Cutting a C₁₉H₁₃ cation with four hexagons into fragments: lower bounds in the Hubbard model

The neutral parent is C₁₉H₁₃, with the SMILES [CH2]c1ccc2ccc3c(C=C)ccc4ccc1c2c43. Its 19 carbons, numbered in that order, have one π orbital each, and the 22 bonds are 1–2–…–11, 12–13–…–19, 2–17, 5–18, 8–19, 9–12 and 14–19. The Hamiltonian is H = −t Σ hᵢⱼ + U Σ nᵢ↑nᵢ↓, where hᵢⱼ = Σσ (c†ᵢσ cⱼσ + h.c.) hops along a bond. Here t = 1 and U = 12, so energies are in units of t.

We bound E₀, the lowest energy of this finite lattice model with 18 π electrons, using interacting pieces of at most six atoms.

Bounds are rounded outwards (lower ones down, upper ones up, after a tiny safety margin that can shift even round values). Gaps and percentages come from the printed numbers.

From above, the best determinant found, which breaks spin symmetry with |n↑ − n↓| up to 0.99, gives −4.742 and a matrix-product state of bond dimension 200 gives E₀ ≤ −6.807, with a hopping energy of −10.9. For a lower bound, put xᵢ = nᵢ − 1 and qᵢ = xᵢ²/2. Since Σxᵢ = −1, the on-site terms equal 12Σqᵢ − 6, and any multiple μ(Σxᵢ + 1) can be subtracted. If H is cut into pieces, E₀ is at least the sum of their lowest eigenvalues, each taken over all electron numbers N and spins S (Anderson's bound).

Start with the bonds. Each term is shared equally among those of the 22 pieces that contain it. Here μ = −5.4, which leaves a constant of −0.6. Like pieces share a row.

piece | how many | N, S | energy ≥
−h₁₂ + 12q₁ + 4q₂ + 5.4x₁ + 1.8x₂ | 1 | 1, 1/2 | −0.620
−h₂₃ + 4q₂ + 6q₃ + 1.8x₂ + 2.7x₃ | 9 | 1, 1/2 | −0.752
−h₂,₁₇ + 4(q₂ + q₁₇) + 1.8(x₂ + x₁₇) | 7 | 2, 0 | −0.829
−h₃₄ + 6(q₃ + q₄) + 2.7(x₃ + x₄) | 4 | 1, 1/2 | −0.701
−h₁₀,₁₁ + 6q₁₀ + 12q₁₁ + 2.7x₁₀ + 5.4x₁₁ | 1 | 1, 1/2 | −0.562

So E₀ ≥ −0.6 − 0.620 − 9×0.752 − 7×0.829 − 4×0.701 − 0.562 = −17.157. The pieces' ground states disagree: ⟨q₂⟩ is 0.073 in {2, 17} but 0.299 in {1, 2} (the trial state has 0.043). Moving a little of a term to the piece where it contributes the higher energy raises the sum.

The next table tunes the shares, then adds a free-electron piece that spans the whole graph (its minimum is −Σ|one-electron levels|), and then lets overlapping pieces trade terms Sᵢ·Sⱼ, xᵢxⱼ and longer hops that cancel in the sum. Each entry has its own tuned μ. A piece that lies inside a larger one is dropped. A linking piece is a bond that those rings miss, with its neighbours if that makes at most six.

pieces | how many | atoms in each | equal | tuned | free piece | trades | gap/hopping energy | seconds
bonds | 22 | 2 | −16.48 | −16.42 | −15.85 | −15.85 | 83% | 1.9
stars (an atom and its neighbours) | 17 | 3–4 | −10.19 | −9.07 | −9.07 | −9.04 | 20% | 3.7
connected triples | 33 | 3 | −11.49 | −10.54 | −10.54 | −10.51 | 34% | 8.4
hexagons with linking pieces | 6 | 4–6 | −8.68 | −8.30 | −8.30 | −8.23 | 13% | 18
connected sets of four | 58 | 4 | −11.01 | −8.82 | −8.82 | −8.71 | 17% | 180
bonds with all their neighbours | 20 | 4–6 | −9.78 | −8.32 | −8.32 | −8.21 | 13% | 72

For the bonds with all their neighbours, the three steps remove 49%, 0% and 4% of the equal shares' gap.

Here is a whole certificate on the hexagons with linking pieces, with the shares from the column “tuned” rounded. Here μ = −4.2, which leaves a constant of −1.8. A piece's slack is its mean in the trial state less its bound.

piece | copies | N, S | energy ≥ | slack
−h₁₂ − 0.5h₂₃ − 0.7h₂,₁₇ + 12q₁ + 8.9q₂ + 2.9q₃ + 2.7q₁₇ + 4.2x₁ + 3x₂ + 1.1x₃ + x₁₇ | 1 | 4, 1 | −0.634 | 0.161
−0.5(h₂₃ + h₅,₁₈) − 0.3(h₂,₁₇ + h₁₇,₁₈) − (h₃₄ + h₄₅) + 3.1q₂ + 9.1q₃ + 12q₄ + 5.7q₅ + 2.6q₁₇ + 2.9q₁₈ + 1.2x₂ + 3.1x₃ + 4.2x₄ + 2x₅ + 0.9x₁₇ + 1.1x₁₈ | 1 | 5, 1/2 | −1.128 | 0.319
−(h₅₆ + h₆₇ + h₇₈) − 0.5(h₅,₁₈ + h₁₈,₁₉) − 0.7h₈,₁₉ + 6.3q₅ + 12(q₆ + q₇) + 6.4q₈ + 4q₁₈ + 4.8q₁₉ + 2.2(x₅ + x₈) + 4.2(x₆ + x₇) + 1.4x₁₈ + 1.7x₁₉ | 1 | 5, 1/2 | −1.456 | 0.367
−0.6h₈₉ − (h₉,₁₀ + h₁₀,₁₁) − 0.4h₉,₁₂ + 2.4q₈ + 7.8q₉ + 12(q₁₀ + q₁₁) + 2.7q₁₂ + 0.9x₈ + 2.7x₉ + 4.2(x₁₀ + x₁₁) + x₁₂ | 1 | 4, 0 | −0.854 | 0.172
−0.4h₈₉ − 0.3h₈,₁₉ − 0.6h₉,₁₂ − (h₁₂,₁₃ + h₁₃,₁₄) − 0.5h₁₄,₁₉ + 3.2q₈ + 4.2q₉ + 9.3q₁₂ + 12q₁₃ + 5.8q₁₄ + 3.1q₁₉ + 1.1(x₈ + x₁₉) + 1.5x₉ + 3.2x₁₂ + 4.2x₁₃ + 2x₁₄ | 1 | 5, 1/2 | −1.133 | 0.246
−(h₁₄,₁₅ + h₁₅,₁₆ + h₁₆,₁₇) − 0.5(h₁₄,₁₉ + h₁₈,₁₉) − 0.7h₁₇,₁₈ + 6.2q₁₄ + 12(q₁₅ + q₁₆) + 6.7q₁₇ + 5.1q₁₈ + 4.1q₁₉ + 2.2x₁₄ + 4.2(x₁₅ + x₁₆) + 2.3x₁₇ + 1.7x₁₈ + 1.4x₁₉ | 1 | 6, 0 | −1.400 | 0.333

So E₀ ≥ −1.8 − 0.634 − 1.128 − 1.456 − 0.854 − 1.133 − 1.400 = −8.405. The slacks add up to 1.598, which is this certificate's gap, and 23% of that lies in the piece on {5, 6, 7, 8, 18, 19}. The best entry in the table of all the cuts gives −8.21 ≤ E₀ ≤ −6.807.